40 electrons in a three-dimensional parabolic dot

N = 40 electrons have H = Σ½(pᵢ² + rᵢ²) + ΣV(rᵢⱼ) on ℝ³, in oscillator units, with V = 0.5/r for each of 780 pair distances r. This is Hooke's atom with ω = 4 in atomic units. E is the ground-state energy.

Bounds are rounded outwards (lower ones down, upper ones up), and the constants in the tangent and Onsager bounds in the safe direction. Gaps come from the printed numbers.

Filling shells gives 2 × 1.5 + 6 × 2.5 + 12 × 3.5 + 20 × 4.5 = 150 for V = 0, of which 148.5 is internal. Keeping fractions x of the internal kinetic energy and y of the trap leaves 148.5√(xy).

Tangent: convexity in r² gives 1/r ≥ 3/(2 × 3.35) − r²/(2 × 3.35³). Over 780 pairs that uses 40 × 0.5/3.35³ ≤ 0.53199 of the trap, so E ≥ 1.5 + 148.5√0.46801 + 585/3.35, at least 277.71.

Pairs: give them 0.1 of the kinetic energy and 0.58 of the trap, as 0.2p²/40 + 0.58r²/80 + 0.5/r each. Its levels are certified to be at least 0.2409 if even and 0.2419 if odd, and the Young diagram [2²⁰] allows the most even pairs, (780 − 360)/2 = 210. So E ≥ 1.5 + 148.5√(0.9 × 0.42) + 210 × 0.2409 + 570 × 0.2419 ≥ 281.27. Giving them everything, as Hall and Post do, yields 259.74.

Onsager: centre a countercharge 40 on the centre of mass, ρ = 0, filling a ball of radius 3.25. Its potential is at least 60(1 − ρ²/31.6875)/3.25, and its self-energy is 960/3.25. Spreading each electron in a ball of radius 3.25/∛40 costs at most 0.9∛40/3.25. As field energy is positive, ΣV + 0.58262 × ½Σρᵢ² ≥ 0.5 × (443.076 − 37.883) up to rounding, so E ≥ 1.5 + 148.5√0.41738 + 202.596, at least 300.03.

From above, take the closed-shell determinant at internal frequency Ω. By relative quanta q, with 1/r in units of √(Ω/2π):
q | pairs | ⟨1/r⟩ | product
0 | 55 | 2 | 110.000
1 | 1035/4 | 4/3 | 345.000
2 | 375/4 | 7/6 | 109.375
3 | 465/2 | 1 | 232.500
4 | 105/2 | 11/12 | 48.125
5 | 315/4 | 5/6 | 65.625
6 | 35/4 | 25/32 | 6.836
The sum is 917.461, so the energy is 1.5 + 74.25(Ω + 1/Ω) + 183.007√Ω, and Ω = 0.63 gives E ≤ 311.40.

Relative to the shift 311.40 − 150, the gaps are 21% for the tangent, 19% for pairs and 7.0% for Onsager, so 300.03 ≤ E ≤ 311.40.

For other N:
N | free | tangent point | tangent bound | radius | Onsager | Ω | upper
20 | 60 | 2.85 | 95.58 | 2.8 | 100.22 | 0.71 | 104.99
39 | 145.5 | 3.35 | 267.29 | 3.25 | 288.42 | 0.63 | 299.48
41 | 155.5 | 3.35 | 288.92 | 3.25 | 312.41 | 0.62 | 324.19
80 | 380 | 4 | 825.78 | 3.85 | 916.25 | 0.54 | 943.40